He with a screening length of 4: a lower bound from the local energy, built term by term

Electrons 1 and 2 move around a fixed nucleus of charge 2. Their distances from it are a and b, and from each other u, and ∇ acts on the coordinates of both. A plasma screens each interaction over a length of 4. E is the ground-state energy. In atomic units
  H = −∇²/2 + V, with V = −2 exp(−0.25a)/a − 2 exp(−0.25b)/b + exp(−0.25u)/u.
A large variational calculation gives E ≈ −2.22047 (computed). The task is to prove a lower bound without a basis set.

For x ≥ 0, 1 − 2x/(2 + x) ≤ exp(−x) ≤ 1 − 12x/(12 + 6x + x²). So for lower bounds V may be replaced by the smaller, rational
  V = −2/a − 2/b + 1/u + 96/(192 + 24a + a²) + 96/(192 + 24b + b²) − 2/(8 + u).
The configurations are |a − b| ≤ u ≤ a + b. The cosines of the triangle's angles at 1, 2 and the nucleus are c₁ = (a² + u² − b²)/(2au), c₂ = (b² + u² − a²)/(2bu) and c = (a² + b² − u²)/(2ab). The lowest state is unique and has no nodes, so it is a function of a, b and u that is symmetric in a and b. With Δ = ∇²,
  |∇a|² = 1, |∇b|² = 1, |∇u|² = 2, ∇a·∇b = 0, ∇a·∇u = c₁, ∇b·∇u = c₂, Δa = 2/a, Δb = 2/b, Δu = 4/u.

The local energy of φ = exp(−S) is
  W = Hφ/φ = V + ΔS/2 − |∇S|²/2.
For any state ψ of this form, integration by parts gives ⟨ψ|H − W|ψ⟩ = ∫|∇ψ − ψ∇φ/φ|²/2 ≥ 0, so E ≥ inf W (Barta's inequality). Here S must be finite inside the region. It may have cusps, but no kink across a surface, which would add a delta function to W. W is concave in the coefficients of S, so optimizing them is a convex problem with one constraint for each configuration, and only a few constraints are active. Adding a multiple of f to S changes W at the rate Δf/2 − ∇S·∇f. It can raise the best bound by at most its coefficient times the sum of these rates, weighted by the active constraints' Lagrange multipliers. Limits are for ε → 0⁺. Where W diverges, the constraint is that its leading coefficient is not negative, and the rates are those of that coefficient. The rates use the printed coefficients. Multipliers and optimized values are only computed. The multipliers add up to 1, apart from those where W diverges, and negligible ones are left out. “Proved” means that W ≥ the bound, with its denominators cleared, was verified rigorously for all configurations by Bernstein subdivision. Proved bounds are rounded down, and the gaps and their percentages come from the bounds and E as printed.

Start with S = α(a + b) + βu, for which
  W = (α − 2)/a + (α − 2)/b + (2β + 1)/u − α² − β² − αβc₁ − αβc₂ + 96/(192 + 24a + a²) + 96/(192 + 24b + b²) − 2/(8 + u).
With β = 0.005 and α = 2, E ≥ −4.03 is proved, which leaves a gap of 1.8 to the computed E.
At the optimum, the active constraints are:
  (1) a = 2010, b = 2010, u = 20 (1° apart as seen from the nucleus): multiplier 0.98
  (2) a = 750, b = 750, u = 1500 (in line on opposite sides of the nucleus): multiplier 0.02
  (3) a = 1 + ε, b = ε, u = 1 (electron 2 at the nucleus, in line on the same side of the nucleus): εW → α − 2, multiplier 4
Constraint (1) lies on a = b, where
  W = −β²(4b² − u²)/(4b²) + 2(α − 2)/b + (2β + 1)/u + 192/(192 + 24b + b²) − 2/(8 + u) − (α + 0.5βu/b)².

Each new term comes from a scan of simple ones, with constants sized from the variational wave function. Every candidate in turn is added, with all the coefficients roughly optimized, and one is picked by how much of the gap it closes, with a penalty for a long Δf. The other candidates shown are sampled afterwards, favouring those that gain, but leaving out any that beat it or nearly tie. Pairs of the candidates shown are tried too, though some may be skipped. A pair is kept only if it looks clearly better than those tried that include the term picked and have no tiny coefficient. The search also tries dropping a term that it added earlier, or changing any constant in it. These tries are reported only when they are adopted.

Round 1. About 100 candidates are tried for a term γf, including these:
  f = 1/(5 + a + b), Δf = −2/(a(5 + a + b)²) − 2/(b(5 + a + b)²) + 4/(5 + a + b)³.
  f = u²/(5 + a + b), Δf = 12/(5 + a + b) − 2u²/(a(5 + a + b)²) − 2u²/(b(5 + a + b)²) − 4u(c₁ + c₂)/(5 + a + b)² + 4u²/(5 + a + b)³.
  f = (a − b)²/(0.5 + a + b)², Δf = 4(a − b)/(a(0.5 + a + b)²) − 4(a − b)/(b(0.5 + a + b)²) + 4/(0.5 + a + b)² − 4(a − b)²/(a(0.5 + a + b)³) − 4(a − b)²/(b(0.5 + a + b)³) + 12(a − b)²/(0.5 + a + b)⁴.
  f = a²/(10 + a + b + u) + b²/(10 + a + b + u).
  f = au/(a + u) + bu/(b + u).
  f = ln(3 + a) + ln(3 + b), Δf = 2/(a(3 + a)) − 1/(3 + a)² + 2/(b(3 + b)) − 1/(3 + b)².
With all the coefficients optimized again:
  f | rates at (1), (2), (3) | weighted sum | best γ | bound
  1/(5 + a + b) | 0.00000025, 0.0000018, −0.028 | −0.11 | no gain (meaning under about 1% of what is left to gain)
  u²/(5 + a + b) | 0.0013, −4.0, −0.028 | −0.19 | no gain
  (a − b)²/(0.5 + a + b)² | 0.00000012, 0.00000089, −1.5 | −6.0 | no gain
  a²/(10 + a + b + u) + b²/(10 + a + b + u) | −2.0, −1.0, −0.0069 | −2.0 | −1.4 | −3.22
  au/(a + u) + bu/(b + u) | 0.14, −2.7, 1 | 4.1 | 0.35 | −3.58
  ln(3 + a) + ln(3 + b) | −0.0020, −0.0053, 0.33 | 1.3 | 4.2 | −2.58
Keep ln(3 + a) + ln(3 + b), so that S = α(a + b) + βu + γ(ln(3 + a) + ln(3 + b)).
With γ = 4, β = −0.06 and α = 0.76, E ≥ −2.59 is proved, which leaves a gap of 0.37.
At the optimum, the active constraints are:
  (1) a = 2.09, b = 0.28, u = 1.81 (in line on the same side of the nucleus): multiplier 0.56
  (2) a = 0.715, b = 0.645, u = 1.36 (in line on opposite sides of the nucleus): multiplier 0.44
Constraint (1) lies on a = b + ℓ, u = ℓ for some ℓ, where
  W = (α − 2)/b + (2β + 1)/ℓ + 96/(192 + 24b + 24ℓ + b² + 2bℓ + ℓ²) + 96/(192 + 24b + b²) + γ/(b(3 + b)) − γ/(2(3 + b)²) + γ/((3 + b + ℓ)(b + ℓ)) − γ/(2(3 + b + ℓ)²) − 2/(8 + ℓ) + (α − 2)/(b + ℓ) − (α + β + γ/(3 + b + ℓ))²/2 − (α − β + γ/(3 + b))²/2.

Round 2. About 100 candidates are tried for a term δf, including these:
  f = 1/(10 + a + b + u), Δf = −2/(a(10 + a + b + u)²) − 2/(b(10 + a + b + u)²) − 4/(u(10 + a + b + u)²) + 4(2 + c₁ + c₂)/(10 + a + b + u)³.
  f = b²/(1 + a + u) + a²/(1 + b + u).
  f = (a − u)/(1 + a + u) + (b − u)/(1 + b + u).
  f = ln(1 + a²) + ln(1 + b²), Δf = 6/(1 + a²) − 4a²/(1 + a²)² + 6/(1 + b²) − 4b²/(1 + b²)².
  f = ln(0.5 + a²) + ln(0.5 + b²), Δf = 6/(0.5 + a²) − 4a²/(0.5 + a²)² + 6/(0.5 + b²) − 4b²/(0.5 + b²)².
With all the coefficients optimized again:
  f | rates at (1), (2) | weighted sum | best δ | bound
  1/(10 + a + b + u) | −0.0095, 0.021 | 0.0039 | 39 | −2.48
  b²/(1 + a + u) + a²/(1 + b + u) | −2.4, 0.49 | −1.1 | −0.25 | −2.41
  (a − u)/(1 + a + u) + (b − u)/(1 + b + u) | 0.025, 0.80 | 0.37 | 0.25 | −2.51
  ln(1 + a²) + ln(1 + b²) | 0.69, −0.078 | 0.35 | 0.19 | −2.56
  ln(0.5 + a²) + ln(0.5 + b²) | 1.7, −0.79 | 0.60 | 0.11 | −2.54
Keep b²/(1 + a + u) + a²/(1 + b + u), so that S = α(a + b) + βu + γ(ln(3 + a) + ln(3 + b)) + δ(b²/(1 + a + u) + a²/(1 + b + u)).
With δ = −0.25, γ = 1.7, β = −0.18 and α = 1.45, E ≥ −2.416 is proved, which leaves a gap of 0.20.
At the optimum, the active constraints are:
  (1) a = 1.27, b = 0.35, u = 1.23 (76° apart as seen from the nucleus): multiplier 0.93
  (2) a = 1/ε + 1, b = 1, u = 1/ε + 2 (electron 1 far away, in line on opposite sides of the nucleus): W → −α² − 2αβ − αγ/4 + αδ − β² − βγ/4 + βδ − γ²/32 + γδ/2 − 5δ²/2 + α + 7γ/32 − δ − 338/217, multiplier 0.07
Constraint (2) lies on a = 1/ε + 0.5ℓ, b = 0.5ℓ, u = 1/ε + ℓ for some ℓ, where
  W → 2(α − δ − 2)/ℓ − (α + β + δ)²/2 + 96/(192 + 12ℓ + 0.25ℓ²) + 2γ/(ℓ(3 + 0.5ℓ)) − γ/(2(3 + 0.5ℓ)²) − (α + β − 2δ + γ/(3 + 0.5ℓ))²/2.

Round 3. About 100 candidates are tried for a term ηf, including these:
  f = u²/(1 + a + b + u), Δf = 12/(1 + a + b + u) − 2u²/(a(1 + a + b + u)²) − 2u²/(b(1 + a + b + u)²) − 4u(3 + c₁ + c₂)/(1 + a + b + u)² + 4u²(2 + c₁ + c₂)/(1 + a + b + u)³.
  f = b(a − u)/(1 + a + u) + a(b − u)/(1 + b + u).
  f = a²/(10 + a + b + u) + b²/(10 + a + b + u).
  f = a²/(3 + a + b + u) + b²/(3 + a + b + u).
  f = u²/(5 + a + b)², Δf = 12/(5 + a + b)² − 4u²/(a(5 + a + b)³) − 4u²/(b(5 + a + b)³) − 8u(c₁ + c₂)/(5 + a + b)³ + 12u²/(5 + a + b)⁴.
With all the coefficients optimized again:
  f | rates at (1), (2) | weighted sum | best η | bound
  u²/(1 + a + b + u) | 0.31, −1.9 | 0.16 | 0.41 | −2.361
  b(a − u)/(1 + a + u) + a(b − u)/(1 + b + u) | 0.43, −1.4 | 0.30 | 0.060 | −2.401
  a²/(10 + a + b + u) + b²/(10 + a + b + u) | 0.031, 0.34 | 0.053 | 0.74 | −2.392
  a²/(3 + a + b + u) + b²/(3 + a + b + u) | 0.0049, 0.34 | 0.028 | 0.48 | −2.405
  u²/(5 + a + b)² | 0.047, 0 | 0.044 | 1.5 | −2.358
Keep u²/(5 + a + b)², so that S = α(a + b) + βu + γ(ln(3 + a) + ln(3 + b)) + δ(b²/(1 + a + u) + a²/(1 + b + u)) + ηu²/(5 + a + b)².
With η = 1.5, δ = −0.3, γ = 1.4, β = −0.29 and α = 1.56, E ≥ −2.361 is proved, which leaves a gap of 0.14.
At the optimum, the active constraints are:
  (1) a = 1.11, b = 0.35, u = 1.01 (65° apart as seen from the nucleus): multiplier 0.747
  (2) a = 4.72, b = 0.44, u = 5.16 (in line on opposite sides of the nucleus): multiplier 0.25
  (3) a = 1/ε + 1.5, b = 1.5, u = 1/ε + 3 (electron 1 far away, in line on opposite sides of the nucleus): multiplier 0.003

Round 4. About 90 candidates are tried for a term ζf, including these:
  f = 1/(10 + a + b + u).
  f = ln(3 + a² + u²) + ln(3 + b² + u²), Δf = 18/(3 + a² + u²) − 4a²/(3 + a² + u²)² − 8u²/(3 + a² + u²)² − 8auc₁/(3 + a² + u²)² + 18/(3 + b² + u²) − 4b²/(3 + b² + u²)² − 8u²/(3 + b² + u²)² − 8buc₂/(3 + b² + u²)².
  f = u/(0.5 + a + b), Δf = 4/(u(0.5 + a + b)) − 2(c₁ + c₂)/(0.5 + a + b)² − 2u/(a(0.5 + a + b)²) − 2u/(b(0.5 + a + b)²) + 4u/(0.5 + a + b)³.
  f = ln(10 + a + b + u), Δf = 2/(a(10 + a + b + u)) + 2/(b(10 + a + b + u)) + 4/(u(10 + a + b + u)) − 2(2 + c₁ + c₂)/(10 + a + b + u)².
  f = u²/(0.5 + a + b)², Δf = 12/(0.5 + a + b)² − 4u²/(a(0.5 + a + b)³) − 4u²/(b(0.5 + a + b)³) − 8u(c₁ + c₂)/(0.5 + a + b)³ + 12u²/(0.5 + a + b)⁴.
  f = ln(1 + a²) + ln(1 + b²).
With all the coefficients optimized again:
  f | rates at (1), (2), (3) | weighted sum | best ζ | bound
  1/(10 + a + b + u) | −0.0054, 0.0099, 0 | −0.0016 | −3.3 | −2.355
  ln(3 + a² + u²) + ln(3 + b² + u²) | 1.4, −1.8, 0 | 0.60 | 0.041 | −2.342
  u/(0.5 + a + b) | 0.48, −0.39, 0 | 0.26 | 0.051 | −2.350
  ln(10 + a + b + u) | 0.086, −0.19, 0 | 0.017 | 0.72 | −2.353
  u²/(0.5 + a + b)² | 0.93, −0.71, 0 | 0.52 | 0.033 | −2.344
  ln(1 + a²) + ln(1 + b²) | 0.63, 0.28, −1.5 | 0.54 | 0.082 | −2.329
Keep ln(1 + a²) + ln(1 + b²), so that S = α(a + b) + βu + γ(ln(3 + a) + ln(3 + b)) + δ(b²/(1 + a + u) + a²/(1 + b + u)) + ηu²/(5 + a + b)² + ζ(ln(1 + a²) + ln(1 + b²)).
With ζ = 0.08, η = 2, δ = −0.3, γ = 1.6, β = −0.324 and α = 1.47, E ≥ −2.334 is proved, which leaves a gap of 0.11.
At the optimum, the active constraints are:
  (1) a = 1.28, b = 0.52, u = 1.23 (73° apart as seen from the nucleus): multiplier 0.63
  (2) a = 2.1, b = 0.5, u = 2.6 (in line on opposite sides of the nucleus): multiplier 0.26
  (3) a = 0.67, b = 0.16, u = 0.51 (in line on the same side of the nucleus): multiplier 0.11
  (4) a = ε + ε², b = ε², u = ε (both at the nucleus, in line on the same side of the nucleus): ε²W → α + γ/3 − 2, multiplier 0.2

Round 5. About 55 candidates are tried for a term κf, including these:
  f = ln(1 + a + u) + ln(1 + b + u), Δf = 2/(a(1 + a + u)) + 4/(u(1 + a + u)) − (3 + 2c₁)/(1 + a + u)² + 2/(b(1 + b + u)) + 4/(u(1 + b + u)) − (3 + 2c₂)/(1 + b + u)².
  f = ab/(a + b + u), Δf = 2a/(b(a + b + u)) + 2b/(a(a + b + u)) − 2a(2 + c₂)/(a + b + u)² − 4ab/(u(a + b + u)²) − 2b(2 + c₁)/(a + b + u)² + 4ab(2 + c₁ + c₂)/(a + b + u)³.
  f = ln(2 + a + u) + ln(2 + b + u), Δf = 2/(a(2 + a + u)) + 4/(u(2 + a + u)) − (3 + 2c₁)/(2 + a + u)² + 2/(b(2 + b + u)) + 4/(u(2 + b + u)) − (3 + 2c₂)/(2 + b + u)².
  f = u²/(0.5 + a + b), Δf = 12/(0.5 + a + b) − 2u²/(a(0.5 + a + b)²) − 2u²/(b(0.5 + a + b)²) − 4u(c₁ + c₂)/(0.5 + a + b)² + 4u²/(0.5 + a + b)³.
With all the coefficients optimized again:
  f | rates at (1), (2), (3), (4) | weighted sum | best κ | bound
  ln(1 + a + u) + ln(1 + b + u) | −0.48, −1.4, 6.6, 1 | 0.26 | 0.050 | −2.322
  ab/(a + b + u) | −0.21, −0.049, 1.5, 0.5 | 0.12 | 0.21 | −2.307
  ln(2 + a + u) + ln(2 + b + u) | −0.293, −1.15, 4.36, 0.5 | 0.096 | 0.061 | −2.325
  u²/(0.5 + a + b) | 1.1, −3.7, 4.7, 0 | 0.25 | 0.051 | −2.322
Keep ab/(a + b + u), so that S = α(a + b) + βu + γ(ln(3 + a) + ln(3 + b)) + δ(b²/(1 + a + u) + a²/(1 + b + u)) + ηu²/(5 + a + b)² + ζ(ln(1 + a²) + ln(1 + b²)) + κab/(a + b + u).
With κ = 0.21, ζ = 0.1, η = 2, δ = −0.28, γ = 1.6, β = −0.309 and α = 1.365, E ≥ −2.31 is proved, which leaves a gap of 0.090.

So far, S = 1.365(a + b) − 0.309u + 1.6(ln(3 + a) + ln(3 + b)) − 0.28(b²/(1 + a + u) + a²/(1 + b + u)) + 2u²/(5 + a + b)² + 0.1(ln(1 + a²) + ln(1 + b²)) + 0.21ab/(a + b + u)
gives E ≥ −2.31. The gap is 4.9% of the first one. Optimized, all the terms give −2.307, and leaving out one that was added earlier would give:
  without ln(3 + a) + ln(3 + b): −3.42
  without b²/(1 + a + u) + a²/(1 + b + u): −2.401
  without u²/(5 + a + b)²: −2.357
  without ln(1 + a²) + ln(1 + b²): −2.343

The search went further. Those steps are left out, as each gained little or was not proved, but they did lead to a better bound. The best one proved is E ≥ −2.297, which leaves a gap of 0.077, and comes from
  S = 1.385(a + b) − 0.251u + 1.2(ln(3 + a) + ln(3 + b)) − 0.25(b²/(1 + a + u) + a²/(1 + b + u)) + 1.6u²/(5 + a + b)² + 0.12(ln(1 + a²) + ln(1 + b²)) + 0.36ab/(a + b + u) + 0.1(b/(1 + a + u) + a/(1 + b + u)).